Ising model on the half-garnet lattice, with J₁, Y and h

The infinite half-garnet lattice has sites (3,0,−2), (2,1,0), (−2,3,0), (0,2,1), (1,0,2), (0,−2,3), repeated with periods (4,4,4), (4,−4,4) and (−4,4,4), with metric R² = x² + y² + z². Each site has a spin σ = ±1, and H = Σ J σᵢσⱼ + Σ Y σᵢσⱼσₖσₗ − Σ h σᵢ, counting each pair once, with couplings labelled by symmetry class. Y acts on every image of the tetrahedron (2,1,0), (−2,3,0), (0,2,1), (1,0,2) (4 per site).

class | R² | example | pairs per site
1 | 6 | (2,1,0) to (0,2,1) | 2

Bound the ground-state energy per site, E₀, for (J₁, Y, h) = (4, −1, 1), (3, 1, 1) and (−3, 1, 1).

With spatial averages M = ⟨σ⟩, C = ⟨σᵢσⱼ⟩ and U = ⟨σᵢσⱼσₖσₗ⟩, the energy per site is E = 2J₁C₁ + 4YU − hM. An inequality that holds in every state of a small cluster can be averaged over all the cluster's symmetry images. That makes it a linear constraint on these moments in any configuration, periodic or not. Below, a, b, c, … are the values on a cluster's sites, in order, and brackets give the classes of their pairs. Each step adds a constraint that the last optimum violates, and minimizes E again. The steps were picked from a wider search, with the final certificate known.

For (4, −1, 1), E = −M + 8C₁ − 4U. Term by term, E ≥ −13 at the moments (M, C₁, U) = (1, −1, 1).
On the pair a (2,1,0), b (0,2,1) [in class 1], L₁ = ⟨(1−a)(1−b)⟩ = 1 − 2M + C₁ ≥ 0. It was −2 at the last optimum; now linear programming gives E ≥ −12 at (0, −1, 1).
On the equilateral triangle a (2,1,0), b (0,2,1), c (1,0,2) [all pairs in class 1], ⟨(a+b+c)²⟩ = 3 + 6C₁ ≥ 1, as the sum is odd, so L₂ = 1 + 3C₁ ≥ 0. It was −2; now E ≥ −7 at (1/3, −1/3, 1).
On the tetrahedron a (2,1,0), b (−2,3,0), c (0,2,1), d (1,0,2), add these lines, whose means follow the arrows:
  −(a + b + c + d) → −4M
  ac + ad + cd → 3C₁
  −abcd → −U
Over 2⁴ states the least sum is −2, so L₃ = 2 − 4M + 3C₁ − U ≥ 0. It was −4/3; now E ≥ −20/3 at (0, −1/3, 1).
On a (3,0,−2), b (4,2,−1), c (2,1,0), d (0,2,1), e (1,0,2), add:
  ab + de → 2C₁
  −(abcd + abce + acde + bcde) → −4U
Over 2⁵ states the least sum is −2, so L₄ = 1 + C₁ − 2U ≥ 0. It was −4/3; now E ≥ −25/6 at (1/6, −1/3, 1/3).
On the sites of L₄, add:
  −2(a + b + d + e) − 4c → −12M
  2(ac + bc + cd + ce) + ab + de → 10C₁
  −(abcd + abce + acde + bcde) → −4U
Over 2⁵ states the least sum is −6, so L₅ = 3 − 6M + 5C₁ − 2U ≥ 0. It was −1/3; now E ≥ −37/9 at (1/9, −1/3, 1/3).
The certificate is E + 37/9 = (16/9)L₂ + (11/6)L₄ + (1/6)L₅, in which no term is negative. From above, a search of periodic cells suggests σ = −1 only where x + y − 2z ≡ 0, 7, 9, 11, 15, 19, 21 mod 24 (18-site cell). Per cell 24 of 36 pairs are antiparallel, which matches the optimum, so E₀ = −37/9.
Relative to the ordering energy (a uniformly random configuration’s energy minus this one’s), 37/9, the gap went 216%, 192%, 70%, 62%, 1.4%, 0, and dropping one constraint reopens it to 86% (L₂), 59% (L₄) or 1.4% (L₅). For general couplings the multipliers are (6J₁ + 6Y − 2h)/9 on L₂, (−12Y − h)/6 on L₄ and h/6 on L₅. Varying h alone, the proof holds for 0 ≤ h ≤ 9. Above 9 the structure is beaten by σ = +1 everywhere, with moments (1, 1, 1).

For (3, 1, 1), E = −M + 6C₁ + 4U. With L₁ to L₅, E ≥ −19/3 at (1/3, −1/3, −1).
On the sites of L₃, add:
  ad + bc → 2C₁
  abcd → U
Over 2⁴ states the least sum is −1, so L₆ = 1 + 2C₁ + U ≥ 0. It was −2/3; now E ≥ −9/2 at (1/2, 0, −1).
On the sites of L₄, add:
  ab + de → 2C₁
  abcd + abce + acde + bcde → 4U
Over 2⁵ states the least sum is −2, so L₇ = 1 + C₁ + 2U ≥ 0. It was −1; now E ≥ −11/3 at (1/3, −1/3, −1/3).
The certificate is E + 11/3 = (1/2)L₁ + (7/6)L₂ + 2L₇. Take σ = −1 only where x ≡ 1 mod 2 (6-site cell). Per cell 8 of 12 pairs are antiparallel, which matches the optimum, so E₀ = −11/3.
Relative to the ordering energy, 11/3, the gap went 73%, 23%, 0, and dropping one constraint reopens it to 23% (L₇). Dropping just L₁ or L₂ costs nothing. As U = −1/3 − (1/6)L₂ + (1/2)L₇, any configuration within ε of E₀ has −1/3 − (1/7)ε ≤ U ≤ −1/3 + (1/4)ε.

For (−3, 1, 1), E = −M − 6C₁ + 4U. With L₁ to L₇, E ≥ −11 at (1, 1, −1).
On the sites of L₃, add:
  −(ad + bc) → −2C₁
  abcd → U
Over 2⁴ states the least sum is −1, so L₈ = 1 − 2C₁ + U ≥ 0. It was −2; now E ≥ −21/5 at (3/5, 1/5, −3/5).
The certificate is E + 21/5 = (1/2)L₁ + (3/10)L₇ + (17/5)L₈. Take σ = −1 only at (2,1,−8), (−2,−3,−4), (−2,5,−4), (4,−2,−3), (−6,1,0), (0,2,1), (−1,−4,2), (9,0,2), (2,7,4), (5,−4,6), (−5,0,6), (4,2,7), (0,−2,11), with periods (8,8,−8), (−8,8,8), (12,−4,12) (72-site cell). Per cell 52 of 144 pairs are antiparallel, and the moments are (23/36, 5/18, −4/9), so −21/5 ≤ E₀ ≤ −49/12. The gap, (3/10)·(7/18) = 7/60, comes from L₇ = 7/18. The search did not close it.
Relative to the ordering energy, 49/12, the gap went 169%, 2.9%, and dropping one constraint widens it to 7.8% (L₁), 10% (L₇) or 169% (L₈). The simpler choice of σ = −1 only where x ≡ 3 mod 4 (6-site cell) has moments (2/3, 1/3, −1/3), so the certificate's nonzero term is L₇ = 2/3, and it lies (3/10)·(2/3) = 1/5 above the lower bound.

The searches whose results were kept took 2 s.